Bose–Bose mixture on the square-kagome lattice at filling 1/2 + 1/2

Each site of the infinite square-kagome lattice (a square array of squares of A sites, whose facing sides form triangles with a shared tip B) holds any number of bosons a and b, with n = n_a + n_b. An A site (2/3 of all) has 2 square bonds and 2 tip bonds, and a B site has 4 tip bonds.
H = −Σ_square K_ij − ½ Σ_tip K_ij + Σ u_i, with K_ij = a_i†a_j + b_i†b_j + h.c. and u = 5n_a(n_a − 1) + 10n_b(n_b − 1) + (5/2)n_a n_b.
Bound e, the lowest energy per site at mean density ⟨n_a⟩ = 1/2 and ⟨n_b⟩ = 1/2.

Bounds and percentage ranges are rounded outwards (lower ends down, upper ends up), and the tail's coefficients down. Gaps and other percentages come from the printed numbers.

Anderson's bound writes H as a sum of overlapping cluster Hamiltonians h, each at least its lowest level. A chemical potential handles the density: replacing u by v = u − n shifts e by −1. Each h conserves N = Σ n, so small N can be diagonalized (levels at or near the minimum are rounded down, to certified floors). For the tail of large N, h is bounded by a sum of one-site floors, since ±K_ij ≤ n_i + n_j, and minimizing over the composition gives u ≥ (31/8)n² − 5n_a − 10n_b. Of the coefficients of n_a and n_b, the lower is used for n.
A square bond has h = −K₁₂ + (1/3)(v₁ + v₂). On |a, b⟩, |ab, 0⟩ (symmetrized) it is [−2/3, −2; −2, 1/6]. For N = 0…6 the lowest levels, with their (N_a, N_b), are 0, −1.333 (1, 0), −2.293 (1, 1), −2.124 (2, 1), −1.161 (2, 2), 1.274 (3, 2), 5.189 (4, 2). For whole n the floor is (31/24)n² − (14/3)n ≥ 5n − 18 on each end, so h ≥ 5N − 36, which is at least −1 from N = 7 on.
A tip bond, from A to B, has h = −½K₁₂ + (1/6)v₁ + ¼v₂. On |0, ab⟩, |b, a⟩, |a, b⟩, |ab, 0⟩ it is [1/8, −1/2, −1/2, 0; −1/2, −5/12, 0, −1/2; −1/2, 0, −5/12, −1/2; 0, −1/2, −1/2, 1/12]. For N = 0…6 the lowest levels, with their (N_a, N_b), are 0, −0.71 (1, 0), −1.1898 (1, 1), −1.031 (2, 1), −0.449 (2, 2), 1.092 (3, 2), 3.574 (4, 2). For whole n the floor is (31/48)n² − (7/3)n ≥ 3n − 11 on A and 0.96875n² − 3.25n ≥ 3n − 10.032 on B, so h ≥ 3N − 21.032, which is at least −0.032 from N = 7 on.
So e ≥ 1 + 2/3 × (−2.293) + 4/3 × (−1.1898) ≥ −2.116.

Trial states bound e from above. The best Gutzwiller product of one-site states that was found has probabilities P(0), P(1), … ≈ 0.205, 0.577, 0.209, 0.009, <0.001, … with |⟨a⟩| = 0.63 and |⟨b⟩| = 0.56 on A, and 0.213, 0.620, 0.164, 0.003, <0.001, … with |⟨a⟩| = 0.57 and |⟨b⟩| = 0.53 on B. From its unrounded amplitudes, on-site energy 0.7575 and hopping −1.8222 give e ≤ −1.064. Products of clusters of 2 and 1 sites, holding 1/2 of the square bonds, give −1.099. Those of 3 sites, holding 1/2 of the square bonds and 1/2 of the tip bonds, give −1.127.

In the table, a cluster's bonds first have equal weights within a class, each with its share of its ends. Then each u, n_a, n_b and bond gets its own weight. The chemical potential is optimized for every entry. Sectors up to the listed N (lower for a row's smaller clusters) are certified one by one, on symmetric states, which hold the lowest level by Perron–Frobenius. An asterisk means that the tail's floor is reached, so a higher N could do better. Gaps from the reweighted bounds to −1.127 are relative to T = 1.86, the size of the hopping energy in the cluster product.
clusters | sites | N ≤ | states in the largest sector | e ≥ (equal) | e ≥ (reweighted) | gap | seconds
bonds | 2, 2 | 18 | 100 | −2.115 | −2.114 | 53% | 3
pairs of adjacent bonds of one class | 3, 3, 3 | 11 | 300 | −1.625 | −1.602 | 26% | 4
triangles | 3 | 11 | 300 | −1.595 | −1.595 | 25% | 0.5
4-rings + tip bonds | 4, 2 | 14 | 1900 | −1.840 | −1.817* | 37% | 4

At the optimum the 3-site cluster has N = 3. Thus −1.595 ≤ e ≤ −1.127, and the Gutzwiller bound is too high by 3.3% to 29% of T.

With the hopping scaled by s, using reweighted triangles:
s | e ≥ | Gutzwiller e ≤
1/4 | −0.166 | −0.006
1/2 | −0.564 | −0.253
3/4 | −1.057 | −0.630
5/4 | −2.160 | −1.537
3/2 | −2.746 | −2.039
2 | −3.959 | −3.109
As e is concave in s, the true hopping energy at s = 1 is at least (−3.959 + 1.127)/1 = −2.832 and at most (−1.127 + 0.166)/0.75 < −1.281.